Closed-walk bounds for the Γ-matrix Kitaev model on a bond-depleted diamond lattice, K = (1, 1, 1)

Spins 3/2, each with five anticommuting Hermitian matrices Γ that square to 1, sit on an infinite diamond lattice with 1/16 of its bonds removed. Its 3D cell has eight sites (A1 to A6, B1, B2), and B1(0,−1,1) is B1 shifted by (0,−1,1) cells. Each cell's 15 bonds form three symmetry classes:
class 1, K₁ = 1: A1–A2, A1–A3, A2–A6, A3–A4, A4–A5, A5–A6 (making hexagons)
class 2, K₂ = 1: A1–B1(0,−1,1), A2–B2, A3–B2(−1,0,−1), A4–B1, A5–B2(0,1,−1), A6–B1(1,0,1) (making three-arm stars)
class 3, K₃ = 1: A1–A5(0,−1,0), A2–A4(0,0,1), A3–A6(−1,0,0) (making dimers)
A site uses a different Γ for each of its bonds in H = Σ K ΓᵢΓⱼ. Bound the ground-state energy per site, e, without assuming a flux sector.

Bounds are rounded outwards (lower ones down, upper ones up), and any percentage after “over” down. Gaps come from the printed bounds.

Kitaev's mapping turns H into free Majorana fermions with conserved bond signs uᵢⱼ = −uⱼᵢ = ±1. For the best signs, e = −⟨|ε|⟩/2, averaged over the eigenvalues ε of Mᵢⱼ = iKuᵢⱼ. Row sums show |ε| ≤ 4. The moments μₙ = ⟨εⁿ⟩ count closed walks, and odd loops cancel against their reverses. Let w₁, w₂, w₃, w₄, w₅ be the mean product of iu around these loops, from −1 (π flux) to 1:
w₁: A1–A2–A6–A3(1,0,0)–B2(0,0,−1)–A5(0,−1,0), six hexagons a cell
w₂: A1–A2–B2–A5(0,−1,1)–A4(0,−1,1)–B1(0,−1,1), three hexagons a cell
w₃: A1–A2–A6–A5–A4–A3, one hexagon a cell
w₄: A1–A2–A4(0,0,1)–A3(0,0,1)–B2(−1,0,0)–A2(−1,0,0)–A6(−1,0,0)–A3, six octagons a cell
w₅: A1–A3–A4–A5–A6–A3(1,0,0)–B2(0,0,−1)–A5(0,−1,0), six octagons a cell
With ΣK² = 4 at A1 and 3 at B1,
  μ₂ = 15/4
  μ₄ = 99/4
  μ₆ = 387/2 + 9w₁ + (9/2)w₂ + (3/2)w₃
  μ₈ = 6579/4 + 204w₁ + 96w₂ + 36w₃ + 12w₄ + 12w₅
  μ₁₀ = 58815/4 + 3240w₁ + 1470w₂ + (1185/2)w₃ + 345w₄ + 345w₅ + (435/2)v
where −1 ≤ v ≤ 1 averages the 87 further loops a cell that 10 steps can trace.

Cauchy–Schwarz gives e ≥ −√μ₂/2 ≥ −0.9683. An even polynomial that touches t = |ε| from above at 3/2 and 3 uses more:
  8019 + 6075t² − 432t⁴ + 16t⁶ − 13122t = (2t − 3)²(t − 3)²(99 + 36t + 4t²) ≥ 0.
Averaging gives 13122⟨|ε|⟩ ≤ 92817/4 + 144w₁ + 72w₂ + 24w₃, which is at most 93777/4, at w₁ = 1, w₂ = 1 and w₃ = 1. So e ≥ −31259/34992 > −0.8934.

For a trial sector, take u = 1 along each bond as listed, but −1 on A1–A3 and A2–A4(0,0,1), repeated in every cell. Then w₁ = 1, w₂ = 1, w₃ = 1, w₄ = 1 and w₅ = 1, and this sector has μ₄ = 99/4 and μ₆ = 417/2. Hölder's inequality gives e ≤ −√(μ₂³/μ₄)/2 ≤ −0.7298, and polynomials under |ε| of degree 8, 12 and 32 give −0.8151, −0.8418 and −0.8643. An uncertified band sum is −0.8672.

Any even polynomial above |ε| on [0, 4] bounds e from below once every loop is given its worst flux. A linear program picks one of each degree, and Sturm's theorem checks it. The last two columns describe the uncertified optimum, and like the gap they use the loop relations.
degree | loop types | e ≥ | with loop relations | relative gap to −0.8643 | touches at t | w₁, w₂, w₃, w₄
2 | 0 | −0.9683 | −0.9683 | 12% | 1.9 | –
4 | 0 | −0.9248 | −0.9248 | 7.0% | 1.7, 4.0 | –
6 | 3 | −0.8918 | −0.8918 | 3.2% | 1.3, 3.0 | 1, 1, 1
8 | 5 | −0.8875 | −0.8847 | 2.4% | 1.2, 2.8, 4.0 | 1, 1, 1, 1
10 | 18 | −0.8832 | −0.8772 | 1.5% | 1.0, 2.3, 3.4 | 1, 1, 1, 1
12 | 51 | −0.8832 | −0.8750 | 1.2% | 0.9, 2.2, 3.2, 4.0 | 1, 1, 1, 1
14 | 242 | −0.8832 | −0.8726 | 0.96% | 0.8, 1.9, 2.9, 3.5 | 1, 1, 1, 1
Two loops of type 1 merge into one of type 5, whose sign is their product. That relation requires 2w₁ − w₅ ≤ 1. Without the relations, the optimum at degree 8 has w₁ = 1 and w₅ = −1, which makes the left side 3.

The best lower bound is the table's entry for degree 14 with loop relations, from a separate polynomial that isn't printed. So −0.8726 ≤ e ≤ −0.8643. At degree 14 with the loop relations, w₁ ≤ −0.19 would force e ≥ −0.8642, so over 40% of those hexagons have zero flux; and w₂ ≤ −0.17 would force e ≥ −0.8642, so over 41% of those hexagons have zero flux. The 0.0083 between the bounds is too wide for this energy argument to fix the sign of w₁, w₂ or w₃. Only w₁, w₂ and w₃ were tested in this way.